Metropolis dynamics of the Lifson–Roig helix–coil model

Each residue of an infinite chain is coil (c) or helical (h). A configuration's weight has a factor 3 for each h between two h's and 1/3 for each h that is next to a c. Each site flips at the rate min(1, new weight/old weight). Bound the generator's gap Δ in equilibrium.

All bounds are rounded outwards (lower ones down, upper ones up). The percentage width comes from the printed bounds, as does the percentage after “at least”, which is rounded down.

Minus the generator is H = Σhᵢ, where hᵢ flips site i (the dot), and is a projector times the sum g of its two rates:
context | c → h | h → c | g
cc·cc cc·ch cc·hc ch·cc ch·ch hc·cc hc·ch hc·hc | 1/3 | 1 | 4/3
cc·hh ch·hc hc·hh hh·cc hh·ch | 1 | 1/3 | 4/3
ch·hh hh·hc | 1 | 1/27 | 28/27
hh·hh | 1 | 1/243 | 244/243

Path coupling gives Δ ≥ κ if a one-site difference between two copies always heals faster, by κ, than it spreads. It spreads to a neighbour at the difference of that neighbour's two flip rates. The worst contexts, one for each net rate:
context | healing rate | spreading rates at offsets −2,−1,1,2 | net
cchh·hhhc | 244/243 | 2/3, 26/27, 80/243, 8/27 | −304/243
cchh·hchc | 28/27 | 2/3, 26/27, 2/3, 0 | −34/27
ccch·hccc | 4/3 | 2/3, 2/3, 2/3, 2/3 | −4/3
ccch·hhcc | 28/27 | 2/3, 2/3, 26/27, 2/3 | −52/27
cchh·hhcc | 244/243 | 2/3, 26/27, 26/27, 2/3 | −548/243
So it fails.

On 2 free sites (in parentheses) between fixed ones, the slowest blocks of H are
cc(cc,ch,hc,hh)hc (and 3 more with this spectrum): [[2,−1,−1,0], [−3,6,0,−3], [−3,0,6,−3], [0,−1,−1,2]]/3, eigenvalues 0, 2/3, 2, 8/3
ch(cc,ch,hc,hh)hc: [[18,−9,−9,0], [−27,54,0,−27], [−27,0,54,−27], [0,−1,−1,2]]/27, characteristic polynomial x(x − 2)(81x² − 222x + 64), eigenvalues 0, (37 − √793)/27, 2, (37 + √793)/27
ch(cc,ch,hc,hh)hh (and 1 more with this spectrum): [[324,−243,−81,0], [−81,324,0,−243], [−243,0,486,−243], [0,−9,−1,10]]/243, characteristic polynomial x(2187x³ − 10296x² + 14424x − 5632), eigenvalues 0, 0.652, 1.63, 2.43
hh(cc,ch,hc,hh)hh: [[486,−243,−243,0], [−81,324,0,−243], [−81,0,324,−243], [0,−1,−1,2]]/243, characteristic polynomial x(3x − 4)(729x² − 2436x + 1472), eigenvalues 0, 0.792, 4/3, 2.55

On 3 free sites, the slowest blocks of H are
cc(ccc,cch,chc,chh,hcc,hch,hhc,hhh)hc (and 3 more with this spectrum): [[27,−9,−9,0,−9,0,0,0], [−27,63,0,−27,0,−9,0,0], [−27,0,63,−27,0,0,−9,0], [0,−9,−9,45,0,0,0,−27], [−27,0,0,0,45,−9,−9,0], [0,−27,0,0,−27,81,0,−27], [0,0,−27,0,−27,0,81,−27], [0,0,0,−9,0,−1,−1,11]]/27, characteristic polynomial x(x − 2)(3x − 10)(729x⁵ − 7344x⁴ + 27036x³ − 44544x² + 31520x − 6720), eigenvalues 0, 0.360, 1.40, 1.74, 2, …
ch(ccc,cch,chc,chh,hcc,hch,hhc,hhh)hc: [[243,−81,−81,0,−81,0,0,0], [−243,567,0,−243,0,−81,0,0], [−243,0,729,−243,0,0,−243,0], [0,−81,−81,405,0,0,0,−243], [−243,0,0,0,567,−81,−243,0], [0,−243,0,0,−243,729,0,−243], [0,0,−81,0,−81,0,405,−243], [0,0,0,−9,0,−1,−9,19]]/243, eigenvalues 0, 0.334, 4/3, 1.42, 2.11, …

The transfer matrix on cc, ch, hc, hh is [[3,3,0,0], [0,0,1,1], [3,3,0,0], [0,0,1,9]]/3. From x(9x³ − 36x² + 24x + 8) = 0 its top eigenvalue is 3.019, with left vector (1, 1, 2.019, 17.29) and right (1, 2.019, 1, 17.29). Unrounded, these give P(ccc) = 0.00109, P(cch) = 0.00220, P(chc) = 0.00036, P(chh) = 0.00628, P(hcc) = 0.00220, P(hch) = 0.00444, P(hhc) = 0.00628, P(hhh) = 0.97715.

Upper bounds. A test function Σₓe^(ikx)uₓ gives Δ ≤ f/S, its Dirichlet form over its variance, per site. Below, [w] is 1 where the string w occurs and 0 elsewhere. For u = [c] at k = 0, f sums probability × rate × |change|² over one direction of each move that contributes: c(h→c)c 0.0003632 × 1 × 1; c(h→c)hc 0.00004009 × 1 × 1; c(h→c)hh 0.006239 × 1/3 × 1; ch(h→c)c 0.00004009 × 1 × 1; ch(h→c)hc 0.00003984 × 1/3 × 1; ch(h→c)hh 0.006199 × 1/27 × 1; hh(h→c)c 0.006239 × 1/3 × 1; hh(h→c)hc 0.006199 × 1/27 × 1; hh(h→c)hh 0.9647 × 1/243 × 1. S is the Fourier sum of the covariances at all distances, and both come from unrounded values. The best few distinct bounds from each length of string, with k the best multiple of π/2 or π/3 for each u:
u | mean | covariance at distance 0, 1, … | k | S | f | Δ ≤
[c] | 0.00993 | 0.00983, 0.00319, 0.00135 | 0 | 0.02075 | 0.009045 | 0.436
[ch] | 0.00664 | 0.00660, −0.0000441, 0.000199 | 0 | 0.007124 | 0.004806 | 0.675
[hh] | 0.983 | 0.0163, 0.0100, 0.00378 | 0 | 0.0491 | 0.0220 | 0.449
[chh] | 0.00628 | 0.00624, −0.0000394, −0.0000394 | 0 | 0.00603 | 0.00406 | 0.674
[hhh] | 0.977 | 0.0223, 0.0161, 0.00989 | 0 | 0.08691 | 0.04174 | 0.481
[hhhh] | 0.971 | 0.0282, 0.0220, 0.0159, 0.00977 | 0 | 0.1361 | 0.06913 | 0.508
Optimizing u on 3, 4, 5, 7, 9 sites (4, 8, 16, 64, 256 parameters, 0.4 s) gives Δ ≤ 0.427, 0.419, 0.416, 0.414, 0.413 at k = 0.

Lower bounds. Let εₘ be the least nonzero level of m consecutive terms with the worst fixed boundary. Terms more than 2 apart commute, so their products are ≥ 0, and ‖h‖ ≤ 4/3. Squaring the block and adding its translates, as Knabe did, then gives Δ ≥ (mεₘ − 2² × 4/3)/(m − 2), which no length below makes positive. More flexibly, a semidefinite program makes Σᵢⱼhᵢhⱼ/(m − |i − j|) − γΣhᵢ/m + Y⊗1 − 1⊗Y ≥ 0 on the block, where Y acts on the excited states of m − 1 terms, within each class of strings that they connect. Over all translates Y cancels and only distant products are missing, so H² ≥ γH and Δ ≥ γ.
m | largest matrix | εₘ ≥ | that boundary | unknowns in Y | γ | seconds
3 | 8 | 0.3343 | ch…hc | 96 | 0.0307 | 0.05
4 | 16 | 0.2860 | cc…hc | 448 | 0.132 | 0.1
5 | 32 | 0.2477 | cc…cc | 1920 | 0.239 | 2
6 | 64 | 0.2167 | cc…cc | 7936 | 0.315 | 54
7 | 128 | 0.2141 | cc…cc | – | not run | 0.1
8 | 256 | 0.2241 | cc…cc | – | not run | 0.5

What mattered at m = 5. Each version of that inequality is limited by a worst block state (uncertified), whose products at distance 0, 1, … add up to about the best γ, in units of its energy. With Y = 0 it has 9.6, 24.8, 31.2, 24.8, 9.6% of its energy on successive terms (averaged over degenerate states), whereas Y forces equal shares.
version | % of its energy in the leading contexts | products by distance | γ
Y = 0 | cc·hh: 17, hh·cc: 17, ch·hc: 13, ch·hh: 7, the rest: 46 | 1.289, −0.849, −0.606, 0.017, 0.008 | none
no products beyond distance 2 | cc·hh: 16, hh·cc: 16, ch·hc: 12, ch·hh: 8, the rest: 48 | 1.2750, −0.7959, −0.4282 | 0.0508
full | cc·hh: 18, hh·cc: 18, hh·hh: 10, ch·hh: 9, the rest: 45 | 1.249, −0.783, −0.316, 0.049, 0.040 | 0.239

So 0.315 ≤ Δ ≤ 0.413, a width of 24% of the upper bound. The level ε₈ ≤ 0.2242, with 3, 9, 16, 22, 22, 16, 9, 3% of its energy on successive terms (averaged over its degenerate states), lies at least 28% below Δ: the ends put it inside the bulk gap.